Classical Heisenberg spins on the stuffed kagome lattice, with J₁ and J₁′

The infinite stuffed kagome lattice consists of the integer points (x, y), of type A where x and y are both even and B elsewhere, with metric R² = x² + xy + y². Each site has a classical unit vector S in three dimensions, and H = Σ J Sᵢ·Sⱼ, counting each pair once, with couplings labelled by symmetry class.

class | R² | example | pairs per site
1 | 1 | (0,0) to (1,0), A–B | 3/2
1′ | 1 | (1,0) to (0,1), B–B | 3/2

Bound the ground-state energy per site, E₀, for (J₁, J₁′) = (6, 1), (1, 1), (−10, 11) and (−2, 1).

The Luttinger–Tisza method relaxes |S| = 1 on every site to ⟨|S|²⟩ = 1 on average. The energy is then a quadratic form in Fourier modes, so E₀ ≥ min λ(k), where λ is the lowest eigenvalue of Λ = ½ Σ J e^(ik·r), summed over the separations r from one sublattice to another. Here k·r = ux + vy, and the sublattices are those of (0,0), (0,1), (1,0) and (1,1). The nonzero upper entries are
Λ₁₂ = J₁ cos v
Λ₁₃ = J₁ cos u
Λ₁₄ = J₁ cos(u−v)
Λ₂₃ = J₁′ cos(u−v)
Λ₂₄ = J₁′ cos u
Λ₃₄ = J₁′ cos v

Symmetric points of the zone, with some exact eigenvalues, are:
k₁ = (0°, 0°): −J₁′ (×2), and two more
k₂ = (90°, 0°): −J₁′, −J₁, J₁, J₁′
k₃ = (−60°, 60°): J₁′/2 (×2), and two more

For (6, 1), in terms of each class's mean C = ⟨Sᵢ·Sⱼ⟩, the energy per site is E = 9C₁ + (3/2)C₁′ ≥ −21/2. A squared sum of the spins a, b, c, … of a cluster is never negative, and averaging it over the cluster's symmetry images constrains these means. Brackets give the classes of its pairs.
On the equilateral triangle a (0,0), b (1,0), c (0,1) [ab, ac in class 1; bc in 1′], ⟨|2a + b + c|²⟩ = 6 + 8C₁ + 2C₁′, so L₁ = 3 + 4C₁ + C₁′ ≥ 0. So E + 15/2 = (3/2)L₁ + 3(1 + C₁) ≥ 0.
In floating point, λ = −9.4403, −6, −5.7202 at the symmetric points. The least found is −9.4403, at k₁. That is weaker than the bound so far. The eigenvector at (0°, 0°) would need |S|² = (2.1916, 0.6028, 0.6028, 0.6028) on the sublattices.
Lyons and Kaplan fix ⟨|S|²⟩ on each type of site, so a shift of Λ’s diagonal that sums to zero costs unit spins nothing. Adding 21/2 on A and −7/2 on B lifts the least λ to −15/2, at k₁.
Collinear spins at azimuth k·r + φ on the site at r (one φ for each sublattice), with k = (0°, 0°), φ = (0°, 180°, 180°, 180°), all at polar angle 90° (as whenever none is given), have C = (−1, 1) and E = −15/2. So E₀ = −15/2. Relative to the size of the upper bound, the gaps were 40% (bonds) and 0 (squares).

For (1, 1), E = (3/2)C₁ + (3/2)C₁′ ≥ −3.
On the equilateral triangle a (1,0), b (0,1), c (1,1) [all pairs in class 1′], ⟨|a + b + c|²⟩ = 3 + 6C₁′, so L₂ = 1 + 2C₁′ ≥ 0.
On the sites of L₁, L₃ = ⟨|a + b + c|²⟩ = 3 + 4C₁ + 2C₁′ ≥ 0. So E + 3/2 = (3/8)L₂ + (3/8)L₃ ≥ 0.
Here λ = −1, −1, −3/2 at the symmetric points. The least found is −3/2, at k₃.
Coplanar spins with k = (60°, −60°), φ = (0°, 180°, 180°, 0°) have C = (−1/2, −1/2) and E = −3/2. So E₀ = −3/2. The gaps were 100% (bonds) and 0 (squares).

For (−10, 11), E = −15C₁ + (33/2)C₁′ ≥ −63/2.
On the sites of L₁, L₄ = ⟨|b + c − a|²⟩ = 3 − 4C₁ + 2C₁′ ≥ 0. So E + 63/4 = (9/2)L₂ + (15/4)L₄ ≥ 0.
Here λ = −11, −11, −15.7591 at the symmetric points. The least found is −15.7591, at k₃. That is weaker than the bound so far.
Adding −3/4 on A and 1/4 on B lifts the least λ to −63/4, at k₃.
Coplanar spins with k = (60°, −60°), φ = (0°, 0°, 0°, 180°) have C = (1/2, −1/2) and E = −63/4. So E₀ = −63/4. The gaps were 100% (bonds) and 0 (squares).

For (−2, 1), E = −3C₁ + (3/2)C₁′ ≥ −9/2. Better, E + 9/4 = (3/4)L₄ ≥ 0.
Here λ = −2.6056, −2, −2.3028 at the symmetric points. The least found is −2.6056, at k₁. That is weaker than the bound so far. The eigenvector at (0°, 0°) would need |S|² in about the ratio 1 : 0.19 : 0.19 : 0.19 on the sublattices.
Adding 3/4 on A and −1/4 on B lifts the least λ to −9/4, at k₁ and k₃.
Coplanar spins with k = (60°, −60°), φ = (0°, 0°, 0°, 180°) have C = (1/2, −1/2) and E = −9/4. So E₀ = −9/4. The gaps were 100% (bonds) and 0 (squares).